A one-dimensional mixture of three Bose gases with contact repulsion

Spinless particles fill an infinite line, with ħ = 1, total density 1 and pair potentials λc δ(x − x′). We bound the ground-state energy per particle, E, at λ = 0.05, 0.2, 1 and 2.

Species | Density | Mass | c with A | c with B | c with C
A (boson) | 0.3 | 1 | 2 | 2 | 2
B (boson) | 0.5 | 0.5 | 2 | 2 | 1
C (boson) | 0.2 | 1 | 2 | 1 | 3

Bounds on E and e(γ) are rounded outwards (lower ones down, upper ones up). Gaps come from the printed numbers.

A Lieb–Liniger gas of density n, inverse mass μ and coupling g has the energy density μn³e(γ)/2, with γ = g/(μn). Here e rises from γ at weak coupling to π²/3, and is enclosed from its integral equation, at the unrounded γ. The lowest state of any symmetry is bosonic, so this is a lower bound for any set of species that share μ and g. Split H into such pieces, where the μ's of those that hold a species add to at most its 1/mass, and the g's of those that hold a pair to at most its λc. The pieces' energies add to a lower bound.

λ | Piece | n | μ | g | γ | e(γ) ≥ | Energy
0.05 | ABC | 1 | 0.52 | 0.05 | 0.0962 | 0.084098 | 0.021865
0.05 | AB | 0.8 | 0.479 | 0.05 | 0.130 | 0.11157 | 0.013681
0.05 | C | 0.2 | 0.48 | 0.1 | 1.04 | 0.65937 | 0.001266
So E ≥ 0.03681. Unused coupling: AC 0.05.
0.2 | ABC | 1 | 0.55 | 0.2 | 0.364 | 0.2790 | 0.07673
0.2 | AB | 0.8 | 0.45 | 0.2 | 0.556 | 0.3995 | 0.04602
0.2 | C | 0.2 | 0.45 | 0.4 | 4.44 | 1.671 | 0.00301
So E ≥ 0.1257. Unused coupling: AC 0.2.
1 | ABC | 1 | 0.61 | 1 | 1.64 | 0.91777 | 0.27992
1 | AB | 0.8 | 0.378 | 0.85 | 2.81 | 1.3011 | 0.12590
1 | AC | 0.5 | 0.012 | 0.15 | 25.0 | 2.8235 | 0.00212
1 | B | 0.5 | 1.012 | 0.15 | 0.296 | 0.23360 | 0.01478
1 | C | 0.2 | 0.378 | 1.85 | 24.5 | 2.8146 | 0.00426
So E ≥ 0.426. Unused coupling: AB 0.15, AC 0.85.
2 | ABC | 1 | 0.7 | 2 | 2.86 | 1.313 | 0.4596
2 | AB | 0.8 | 0.299 | 1.3 | 5.43 | 1.837 | 0.1406
2 | A | 0.3 | 0.001 | 0.7 | 2330 | 3.284 | 0.00004
2 | B | 0.5 | 1.001 | 0.7 | 1.40 | 0.8202 | 0.0513
2 | C | 0.2 | 0.3 | 4 | 66.7 | 3.101 | 0.0037
So E ≥ 0.655. Unused coupling: AB 0.7, AC 2.

From above, a group of species shares one Lieb–Liniger wavefunction, with μ averaged over its particles and g over its pairs. Groups that overlap are independent, and add the mean field λc n n′ for each two of their species. Separate domains divide the line; n is then the density inside one, and its energy is weighted by its share.

λ | Group | Domain (share) | n | μ | g | γ | e(γ) ≤ | Energy
0.05 | A | 1 (0.32) | 15/16 | 1 | 0.1 | 0.107 | 0.09263 | 0.012212
0.05 | B | 2 (0.68) | 25/34 | 2 | 0.1 | 0.0680 | 0.06078 | 0.016431
0.05 | C | 2 (0.68) | 5/17 | 1 | 0.15 | 0.510 | 0.3722 | 0.003220
Mean field adds 0.007353, so E ≤ 0.03922.
0.2 | A | 1 (0.32) | 15/16 | 1 | 0.4 | 0.427 | 0.3201 | 0.04220
0.2 | B | 2 (0.68) | 25/34 | 2 | 0.4 | 0.272 | 0.2166 | 0.05855
0.2 | C | 2 (0.68) | 5/17 | 1 | 0.6 | 2.04 | 1.065 | 0.00921
Mean field adds 0.02941, so E ≤ 0.1394.
1 | A | 1 (0.31) | 30/31 | 1 | 2 | 2.07 | 1.074 | 0.1509
1 | B | 2 (0.69) | 50/69 | 2 | 2 | 1.38 | 0.8124 | 0.2133
1 | C | 2 (0.69) | 20/69 | 1 | 3 | 10.4 | 2.335 | 0.0196
Mean field adds 0.1449, so E ≤ 0.529.
2 | A | 1 (0.3) | 1 | 1 | 4 | 4.00 | 1.5845 | 0.2377
2 | BC | 2 (0.7) | 1 | 12/7 | 164/49 | 1.95 | 1.0338 | 0.6203
So E ≤ 0.858.

Method | λ = 0.05 | λ = 0.2 | λ = 1 | λ = 2
E ≥, pieces of one species (0.03 s per λ) | 0.01643 | 0.0539 | 0.168 | 0.243
E ≥, pieces of up to two species (0.06 s) | 0.02994 | 0.1010 | 0.348 | 0.542
E ≥, pieces of up to three species (0.07 s) | 0.03681 | 0.1257 | 0.426 | 0.655
E ≤, all independent | 0.04244 | 0.1580 | 0.689 | 1.284
E ≤, one group | 0.04135 | 0.1483 | 0.560 | 0.899
E ≤, all apart | 0.04816 | 0.1695 | 0.611 | 0.953
E ≤, best grouping | 0.03922 | 0.1394 | 0.529 | 0.858
best gap/upper bound | 6.1% | 9.8% | 19% | 24%